Twelve s and d bosons between the U(5), O(6) and SU(3) limits: the lowest L = 4 level

In the interacting boson model of a nucleus, twelve bosons occupy one s and five d states. With n_d the number of d bosons, d̃_m = (−1)^m d_(−m) and T_k = [d† × d̃] coupled to rank k,
H = −Q·Q + 5 T₄·T₄, Q = d†s + s†d̃ − 0.6 (√7/2) T₂,
in units of the quadrupole strength. Bound E, the lowest energy with angular momentum L = 4.

Bounds are rounded outwards (lower ones down, upper ones up), and gaps come from the printed numbers. In the pair matrices, diagonal elements are rounded down, and the others away from zero.

Q = 0.4 Q′ + 0.6 Q″ mixes generators of O(6) and SU(3), so Q·Q = 0.4 Q′·Q′ + 0.6 Q″·Q″ − 0.42 T₂·T₂. In the labels σ of O(6) and τ of O(5), Q′·Q′ = σ(σ + 4) − τ(τ + 3), while Q″·Q″ = C/2 − 3L(L + 1)/8 with the SU(3) Casimir C = λ² + μ² + λμ + 3λ + 3μ, and T₂·T₂ = [4n_d(n_d + 5) − 4τ(τ + 3) + L(L + 1)]/14. Also T₄·T₄ = 18n_d(n_d + 5)/35 − [3τ(τ + 3) + L(L + 1)]/14. So at L = 4, H = f − 0.4 σ(σ + 4) − 0.3 C, with f = (471/35) n_d + (471/175) n_d² − (277/350) τ(τ + 3) − 143/70, and E is at least the sum of the parts' minima. This L allows τ = 2, 3, 4, 5, 6, … with n_d = τ, τ + 2, …, and f is least at n_d = 2, τ = 2. With σ ≤ 12 and C ≤ 24·27 (at λ = 24, μ = 0), E ≥ 9703/350 − 76.8 − 194.4 ≥ −243.48. The first two parts both conserve τ, and together are tridiagonal in n_d, since σ(σ + 4) = 12·16 − P†P with P = d̃·d̃ − s². At τ = 2 the diagonal is (−4577/350, 13907/350, 42167/350, 80203/350, 25603/70, 185603/350) and the off-diagonal −0.4·(√1620, √2464, √2340, √1440, √340), with no eigenvalue below −17.82. Next, τ = 3 has none below −3.41, τ = 4 none below 15.45 and τ = 5 none below 38.76, nor do the remaining τ. So E ≥ −17.82 − 194.4 ≥ −212.22.

H is also a sum over 66 pairs, once one-body terms are shared among 11 partners. On the pair states (s², d²) of spin 0, (sd, d²) of spin 2 and d² of spin 4, the pair Hamiltonian, rounded so that its lowest eigenvalues can only fall, is [−0.9091, −4.4722; −4.4722, 18.08], [−1.7846, 2.245; 2.245, 6.7528] and 1.1228, with lowest eigenvalues ≥ −1.9097, −2.339 and 1.1228. So E ≥ 66·(−2.339) ≥ −154.38. Fixing ⟨L·L⟩ = 20 gives −153.81. That optimum is no state, since its unrounded moments give Var(n_d) ≈ −27.

Squares of one-body operators can't be negative, so they can be subtracted from H first, as can any multiple of L·L − 20, which vanishes in this sector. The best choice, rounded, is 1.02 (n_d − 4)² + 0.242 (L·L − 20). The pair matrices become [−1.0831, −4.4722; −4.4722, 19.8042], [−1.4414, 2.245; 2.245, 7.025] and −1.993, with lowest eigenvalues ≥ −2.0004, −1.9999 and −1.993. So E ≥ 66·(−2.0004) ≥ −132.03. Unrounded, the bound is −131.99. Reoptimized, it falls to −149.77 without the squares in n_d, while any other one kind can be left out to these digits.

The lowest L = 4 states of the three symmetry limits, and diagonalization (297 states), give upper bounds. The relaxations' moments are uncertified.
source | bound on E | ⟨n_d⟩ | ⟨n_d²⟩ | ⟨Q·Q⟩ | ⟨T₄·T₄⟩
U(5) vibrator | ≤ −75.47 | 2.00 | 4.00 | 93.62 | 3.63
O(6) γ-soft rotor | ≤ −55.10 | 5.46 | 32.85 | 191.93 | 27.36
SU(3) rotor | ≤ −8.28 | 7.80 | 63.54 | 241.13 | 46.57
diagonalization | ≤ −129.88 | 3.74 | 15.92 | 196.25 | 13.27
with squares (20 ms) | ≥ −131.99 | 3.98 | 15.86 | 199.73 | 13.55
pairs and L·L (20 ms) | ≥ −153.81 | 6.27 | 12.13 | 225.29 | 14.30
So −131.99 ≤ E ≤ −129.88, with the lower bound from the unrounded squares, which aren't printed. Relative to the quadrupole energy 196.25, the gaps are 58% for the separate Casimirs, 42% for the tridiagonal bound, 12% for pairs with ⟨L·L⟩ fixed and 1.1% with squares.

Two lower bounds and the upper bound, for even L up to 8:
L | tridiagonal | with squares | E ≤
0 | −226.05 | −136.55 | −133.14
2 | −220.84 | −135.24 | −132.38
4 | −212.22 | −131.99 | −129.88
6 | −200.05 | −126.39 | −124.91
8 | −184.27 | −118.01 | −116.97
E(2) − E(0) lies between −2.10 and 4.17, so these bounds don't order the two.